A spin-8 Bose gas with collision energies 1, 9, 0, 8, 6, 3, 0, 8, 2: bounds for all particle numbers

N bosons of spin f = 8 share one spatial mode, so each has 17 states. With n_F the number of pairs of total spin F = 0, 2, 4, 6, 8, 10, 12, 14, 16,
H = n₀ + 9 n₂ + 8 n₆ + 6 n₈ + 3 n₁₀ + 8 n₁₄ + 2 n₁₆.
Bound the ground-state energy E_N for every N, and the energy per pair e = lim 2E_N/N².

Bounds are rounded outwards (lower ones down, upper ones up), and the certificate's constant and x_F terms down. Gaps and percentages come from the printed numbers, and pair fractions are rounded to sum to 1.

The energy per pair is linear in the fractions x_F of pairs with each F, and any condensate bounds it from above. In one Zeeman state the x_F are squared Clebsch–Gordan coefficients, and the energies are about 2 for |8⟩, 4.903 for |7⟩, 2.808 for |6⟩, 3.087 for |5⟩, 3.787 for |4⟩, 4.403 for |3⟩, 3.458 for |2⟩, 4.207 for |1⟩ and 3.864 for |0⟩. The lowest has x = (0, 0, 0, 0, 0, 0, 0, 0, 1). Among all superpositions of two Zeeman states, the following have the two lowest interior minima. The state √p |7⟩ + √(1 − p) |5⟩ has at most (152/31) p² + 3.0868 (1 − p)² + 2.0507 p(1 − p), which is at most 2.372 at p = 0.347. The state √p |6⟩ + √(1 − p) |3⟩ has at most 2.8081 p² + 4.4034 (1 − p)² + 4.2237 p(1 − p), which is at most 2.646 at p = 0.767. A search over all 17 amplitudes finds nothing below the best of these, so e ≤ 2.000, with x ≈ (0, 0, 0, 0, 0, 0, 0, 0, 1.000).

For k = 1, …, 16, the rank-k multipole's square, N + 2 Σ R_k(F) n_F with the 6j symbol R_k(F) = 17{8 8 F; 8 8 k}, isn't negative. So G_k = Σ R_k(F) x_F ≥ −1/(N − 1), which tends to 0. Minimizing over the x_F under such conditions bounds e from below. Start from e ≥ 0 at x₄ = 1, and each time impose the violated one that gains most. Only the closest runners-up are named, and bounds come from the unrounded minima.
1. G₃ = (−1596 x₀ − 1211 x₂ − 469 x₄ + 301 x₆ + 714 x₈ + 505 x₁₀ − 231 x₁₂ − 735 x₁₄ + 784 x₁₆)/1596 is −0.294 there. Imposing G₃ ≥ 0 gives e ≥ 0.455, at x₁₂ = 112/145 and x₁₆ = 33/145. In its place, G₆ (which was −0.42) would give 0.176, G₈ (which was −0.28) would give 0.007 and G₁ (which was −0.86) would give no gain.
2. G₆ = (136344 x₀ + 33787 x₂ − 57638 x₄ − 14231 x₆ + 48156 x₈ − 12701 x₁₀ − 29146 x₁₂ + 47489 x₁₄ + 10816 x₁₆)/136344 is −0.147 there. Imposing G₆ ≥ 0 gives e ≥ 0.792, at x₀ ≈ 0.0915, x₁₂ ≈ 0.5579 and x₁₆ ≈ 0.3506. In its place, G₇ (which was −0.23) would give 0.589, G₂ (which was −0.22) would give 0.530 and G₈ (which was −0.0035) would give 0.467.
3. G₁₃ ≈ −x₀ + 0.3969 x₂ − 0.095 x₄ − 0.202 x₆ + 0.354 x₈ + 0.202 x₁₀ + 0.0282 x₁₂ + 0.001 x₁₄ + 5×10⁻⁶ x₁₆ is −0.076 there. Imposing G₁₃ ≥ 0 gives e ≥ 1.271, at x₀ ≈ 0.0662, x₈ ≈ 0.1384, x₁₂ ≈ 0.6077 and x₁₆ ≈ 0.1877. In its place, G₇ (which was −0.25) would give 1.045.
4. G₇ = (−511290 x₀ − 27807 x₂ + 214705 x₄ − 106035 x₆ − 79875 x₈ + 162565 x₁₀ − 159159 x₁₂ + 200265 x₁₄ + 16900 x₁₆)/511290 is −0.271 there. Imposing G₇ ≥ 0 gives e ≥ 1.553, at x₄ ≈ 0.0593, x₁₀ ≈ 0.0046, x₁₂ ≈ 0.1664 and x₁₆ ≈ 0.7697. In its place, G₁₅ (which was −0.053) would give 1.432.
5. G₁₄ ≈ x₀ − 0.182 x₂ − 0.2851 x₄ + 0.3483 x₆ + 0.2886 x₈ + 0.0667 x₁₀ + 0.0055 x₁₂ + 0.0001 x₁₄ + 5×10⁻⁷ x₁₆ is −0.0157 there. Imposing G₁₄ ≥ 0 gives e ≥ 1.584, at x₀ ≈ 0.011, x₄ ≈ 0.057, x₁₀ ≈ 0.059, x₁₂ ≈ 0.174 and x₁₆ ≈ 0.699. In its place, G₈ (which was −0.0084) would give 1.571.
All 16 now hold. As Σ x_F = 1,
x₀ + 9 x₂ + 8 x₆ + 6 x₈ + 3 x₁₀ + 8 x₁₄ + 2 x₁₆ ≥ 1.5844 + 4.126 G₆ + 4.057 G₁₃ + 2.661 G₇ + 2.007 G₁₄ + 5.2928 x₂ + 7.5187 x₆ + 1.3586 x₈ + 3.9317 x₁₄,
so for every N, 1.5844 N(N − 1) − 12.851 N ≤ 2E_N ≤ 2 N(N − 1). This certificate is rounded.

Unrounded, the best condensate has, for k ≤ 8, G₁ ≈ 0.89, G₂ ≈ 0.70, G₃ ≈ 0.49, G₄ ≈ 0.30, G₅ ≈ 0.17, G₆ ≈ 0.079, G₇ ≈ 0.033, G₈ ≈ 0.012. Its excess of 0.4156 over 1.5844 comes from the certificate's terms (multiplier times value in the unrounded state), led by 4.126·0.0793 for G₆ (79%) and 2.661·0.0331 for G₇ (21%).

Any q of the bosons have at least the q-particle ground energy, so that energy per pair also bounds e. It can be taken for the plain H, or after subtracting the best multiples of the G_k.
q | levels | e ≥, plain | e ≥, with G_k | gap | time
2 | 9 | 0.000 | 1.584 | 21% | 3 ms
3 | 41 | 1.034 | 1.628 | 19% | 0.3 s
4 | 177 | 1.034 | 1.719 | 14% | 0.8 s
Gaps are shares of 613/153 − 2.000, the gain over the mean pair energy. So 1.719 ≤ e ≤ 2.000, with the lower bound from the row q = 4, whose own certificate isn't printed.

At finite N, the bounds on E_N are:
N | ≥ (same certificate) | ≥ (linear program at this N) | ≤ (diagonalization) | ≤ (condensate)
4 | −16.2 | 0.0 | 6.3 | 12.0
5 | −16.3 | 0.0 | 14.2 | 20.0
6 | −14.8 | 1.0 | 21.5 | 30.0
8 | −7.1 | 9.6 | 45.6 | 56.0